Temple's inequality for the Bose–Hubbard model on a hexagon

The bonds ⟨ij⟩ are 1–2, 1–6, 2–3, 3–4, 4–5, 5–6. N bosons have H = −Σ t(bᵢ†bⱼ + bⱼ†bᵢ) + Σ U nᵢ(nᵢ − 1)/2. Enclose the lowest eigenvalue E₀ for
  (a) N = 3; t = 3; U = 20
  (b) N = 3; t = 1; U = 6

Bounds on energies and overlaps are rounded outwards (lower ones down, upper ones up). Percentages come from the rounded numbers as printed.

(a) Use the symmetric wavefunction ψ of the N positions, labelled by the sites' occupations. A hop from a site with n bosons then carries a factor n. No off-diagonal element is positive, so by Perron–Frobenius some ground state is nonnegative and has every symmetry. Up to the site permutations (1 2 3 4 5 6) and (1 3)(4 6), the amplitudes (with their weights) are ψ₁ on 300000 (6), ψ₂ on 210000 (36), ψ₃ on 201000 (36), ψ₄ on 200100 (18), ψ₅ on 111000 (36), ψ₆ on 110100 (72), ψ₇ on 101010 (12). The weight w counts the configurations that share an amplitude, times N!/Π nᵢ!. H is symmetric for the squared norm Σ wψ², and ⟨H⟩ = Σ wψ(Hψ)/Σ wψ². On the amplitudes, H acts as
  (Hψ)₁ = 60ψ₁ − 18ψ₂
  (Hψ)₂ = −3ψ₁ + 14ψ₂ − 3ψ₃ − 6ψ₅
  (Hψ)₃ = −3ψ₂ + 20ψ₃ − 3ψ₄ − 6ψ₅ − 6ψ₆
  (Hψ)₄ = −6ψ₃ + 20ψ₄ − 12ψ₆
  (Hψ)₅ = −6ψ₂ − 6ψ₃ − 6ψ₆
  (Hψ)₆ = −3ψ₃ − 3ψ₄ − 3ψ₅ − 6ψ₆ − 3ψ₇
  (Hψ)₇ = −18ψ₆

Delete row and column 6. What is left maps (1, 2, 2, 1, 5, 1) to (24, −11, 1, 8, −24, 0), so none of its levels is below the smallest entry-by-entry ratio of the second vector to the first (Barta). By interlacing, the second level of these equations is at least β = −11/2. Then ⟨(H − E₀)(H − β)⟩ ≥ 0 gives E₀ ≥ ⟨H⟩ − σ²/(β − ⟨H⟩), for a state of variance σ² with ⟨H⟩ < β (Temple), while E₀ ≤ ⟨H⟩.

ψ = (0, 1, 1, 1, 2, 3, 4) has Hψ = (−18, −1, −16, −22, −30, −42, −54), and
  ⟨ψ|ψ⟩ = 36 + 36 + 18 + 144 + 648 + 192 = 1074
  ⟨ψ|Hψ⟩ = −36 − 576 − 396 − 2160 − 9072 − 2592 = −14832
  ⟨Hψ|Hψ⟩ = 1944 + 36 + 9216 + 8712 + 32400 + 127008 + 34992 = 214308
So ⟨H⟩ = −14832/1074 = −2472/179 ≤ −13.8100 and σ² = 214308/1074 − (14832/1074)² ≈ 8.8243. In terms of the three sums, Temple's bound is (β⟨ψ|Hψ⟩ − ⟨Hψ|Hψ⟩)/(β⟨ψ|ψ⟩ − ⟨ψ|Hψ⟩), so E₀ ≥ [−(11/2)·(−14832) − 214308]/[−(11/2)·1074 + 14832] ≥ −14.8720.

ψ = (1, 2, 4, 5, 8, 12, 15) has Hψ = (24, −35, −61, −68, −108, −168, −216), and
  ⟨ψ|ψ⟩ = 6 + 144 + 576 + 450 + 2304 + 10368 + 2700 = 16548
  ⟨ψ|Hψ⟩ = 144 − 2520 − 8784 − 6120 − 31104 − 145152 − 38880 = −232416
  ⟨Hψ|Hψ⟩ = 3456 + 44100 + 133956 + 83232 + 419904 + 2032128 + 559872 = 3276648
So ⟨H⟩ = −232416/16548 ≤ −14.0449 and σ² = 3276648/16548 − (232416/16548)² ≈ 0.7478. Then E₀ ≥ [−(11/2)·(−232416) − 3276648]/[−(11/2)·16548 + 232416] ≥ −14.1325. This state's squared overlap with the ground state is at least (β − ⟨H⟩)/(β − E₀) (Eckart), and so by the lower bound at least 0.989.

Hence −14.1325 ≤ E₀ ≤ −14.0449, a gap of 0.62% of the trial energy's depth below the best unsymmetrized configuration (at 0). Numerically (uncertified) E₀ ≈ −14.0586, so the lower bound has 84% of the slack.

(b) Now
  (Hψ)₁ = 18ψ₁ − 6ψ₂
  (Hψ)₂ = −ψ₁ + 4ψ₂ − ψ₃ − 2ψ₅
  (Hψ)₃ = −ψ₂ + 6ψ₃ − ψ₄ − 2ψ₅ − 2ψ₆
  (Hψ)₄ = −2ψ₃ + 6ψ₄ − 4ψ₆
  (Hψ)₅ = −2ψ₂ − 2ψ₃ − 2ψ₆
  (Hψ)₆ = −ψ₃ − ψ₄ − ψ₅ − 2ψ₆ − ψ₇
  (Hψ)₇ = −6ψ₆

Delete row and column 6. What is left maps (1, 1, 1, 1, 2, 1) to (12, −2, 0, 4, −4, 0), so β = −2.

ψ = (0, 1, 1, 1, 2, 3, 4) has Hψ = (−6, −1, −6, −8, −10, −14, −18), and
  ⟨ψ|ψ⟩ = 36 + 36 + 18 + 144 + 648 + 192 = 1074
  ⟨ψ|Hψ⟩ = −36 − 216 − 144 − 720 − 3024 − 864 = −5004
  ⟨Hψ|Hψ⟩ = 216 + 36 + 1296 + 1152 + 3600 + 14112 + 3888 = 24300
So ⟨H⟩ = −5004/1074 = −834/179 ≤ −4.6592 and σ² = 24300/1074 − (5004/1074)² ≈ 0.9174. Then E₀ ≥ [−2·(−5004) − 24300]/[−2·1074 + 5004] = −1191/238 ≥ −5.0043.

ψ = (1, 2, 4, 5, 7, 11, 14) has Hψ = (6, −11, −19, −22, −34, −52, −66), and
  ⟨ψ|ψ⟩ = 6 + 144 + 576 + 450 + 1764 + 8712 + 2352 = 14004
  ⟨ψ|Hψ⟩ = 36 − 792 − 2736 − 1980 − 8568 − 41184 − 11088 = −66312
  ⟨Hψ|Hψ⟩ = 216 + 4356 + 12996 + 8712 + 41616 + 194688 + 52272 = 314856
So ⟨H⟩ = −66312/14004 = −1842/389 ≤ −4.7352 and σ² = 314856/14004 − (66312/14004)² ≈ 0.0610. Then E₀ ≥ [−2·(−66312) − 314856]/[−2·14004 + 66312] = −2531/532 ≥ −4.7576. This state's squared overlap with the ground state is at least 0.991.

Hence −4.7576 ≤ E₀ ≤ −4.7352, a gap of 0.47% of the trial energy's depth below the best unsymmetrized configuration (at 0). Numerically E₀ ≈ −4.7389, so the lower bound has 83% of the slack.